How low can the lattice energy of rigid-ion KNbCl₆ be, over all crystal structures?

Ions are modelled as classical hard spheres with central point charges: K⁺ of radius 1.4 Å, Nb⁵⁺ of radius 0.65 Å and Cl⁻ of radius 1.8 Å. Two ions that don't overlap have the energy Z_i Z_j/r, with r in Å, so the unit is e²/(4πε₀ Å), about 14.4 eV. The radii only define a model, which needn't reproduce a real compound. Bound E₀, the infimum of the Ewald energy per formula unit over all periodic arrangements with the composition KNbCl₆, at any density and with any cell.

Bounds are rounded outwards (lower ones down, upper ones up). Gaps come from the printed bounds.

Onsager spreads each charge over its ion's surface. By Newton's theorem no pair energy changes, and the total with the self-energies Z²/(2R) is a nonnegative field energy. So E₀ ≥ −(1/1.4 + 25/0.65 + 6/1.8)/2 ≈ −(0.7143 + 38.4615 + 3.3333)/2 ≥ −21.3. Shells of like sign may overlap, since that only lowers their repulsion. So the cations' shells can grow by δ if the anions' shrink by δ. The best δ solves 1/(1.4 + δ)² + 25/(0.65 + δ)² = 6/(1.8 − δ)², and δ = 1 gives E₀ ≥ −(1/2.4 + 25/1.65 + 6/0.8)/2 ≈ −(0.4167 + 15.1515 + 7.5)/2 ≥ −11.54.

The contact distances are K–K 2.8, K–Nb 2.05, K–Cl 3.2, Nb–Nb 1.3, Nb–Cl 2.45, Cl–Cl 3.6, and the radius ratios are 0.78 and 0.36. Each structure type (or its antitype) below has its free parameters tuned within a range and is shrunk until ions touch. Only the nearest shells are listed.
type | Cl around K | Cl around Nb | touching, to 0.5% | volume (Å³) | E, at most
NaSbF₆ | 6 at 3.21, 24 at 6.30 | 6 at 2.55, 24 at 6.60 | K–Cl, Cl–Cl | 382 | −8.288
The first is Fm-3m with a = 11.52, K at (1/2, 1/2, 1/2), Nb at (0, 0, 0), Cl at (0.221, 0, 0).
The NaSbF₆ type lies 3.252 above the better smearing bound. No shells overlap in it, so all of that is field energy.

More generally, replace each pair energy by a smooth h_ij(r) that is no larger beyond contact. If the matrix of Fourier transforms ĥ_ij(k) is positive semidefinite, the sum of h over all pairs and self-pairs is a sum of squares over k, so E₀ ≥ −[h_KK(0) + h_NbNb(0) + 6h_ClCl(0)]/2. A semidefinite program takes h_ij as a Gaussian-smoothed pair energy plus a polynomial in r² times a Gaussian, and interval arithmetic verifies it. Its dual is the relaxed optimum, a set of neighbour shells (uncertified, and counted only above 0.02 neighbours) that no crystal need have. Gaps are relative to the best lattice energy found.
method | Cl touching K | Cl touching Nb | h_KK(0), h_NbNb(0), h_ClCl(0) | lower bound | gap | seconds (per Gaussian width)
ionic radii | – | – | 0.714, 38.462, 0.556 | −21.3 | 157% | –
shifted radii | – | – | 0.417, 15.152, 1.250 | −11.54 | 39% | –
degree 3 | 0 | 8.21 | 0.337, 10.556, 1.258 | −9.221 | 11% | 1.6
degree 7 | 1.49 | 7.62 | 0.324, 10.644, 1.189 | −9.051 | 9.2% | 1.9
degree 15 | 1.5 | 7.58 | 0.3231, 10.6546, 1.1812 | −9.033 | 9.0% | 7.0
degree 23 | 1.5 | 7.58 | 0.3231, 10.6554, 1.1810 | −9.033 | 9.0% | 10
So −9.033 ≤ E₀ ≤ −8.288.

nearest shells | relaxed optimum | NaSbF₆ type
K around K | 5.91 at 16.23 | 12 at 8.14, 6 at 11.52
Nb around K | 0.71 at 6.00, 1.89 at 7.60 | 6 at 5.76, 8 at 9.98
Cl around K | 1.5 at 3.20, 5.36 at 6.20 | 6 at 3.21, 24 at 6.30
Nb around Nb | 3.79 at 5.26, 12.2 at 6.82 | 12 at 8.14, 6 at 11.52
Cl around Nb | 7.58 at 2.45, 32.8 at 5.46 | 6 at 2.55, 24 at 6.60
Cl around Cl | 11.2 at 3.60, 18.1 at 5.68 | 4 at 3.60, 4 at 4.54
Without the hard cores between like charges, the bound falls to −10.43, and the optimum has Cl–Cl pairs at 2.10.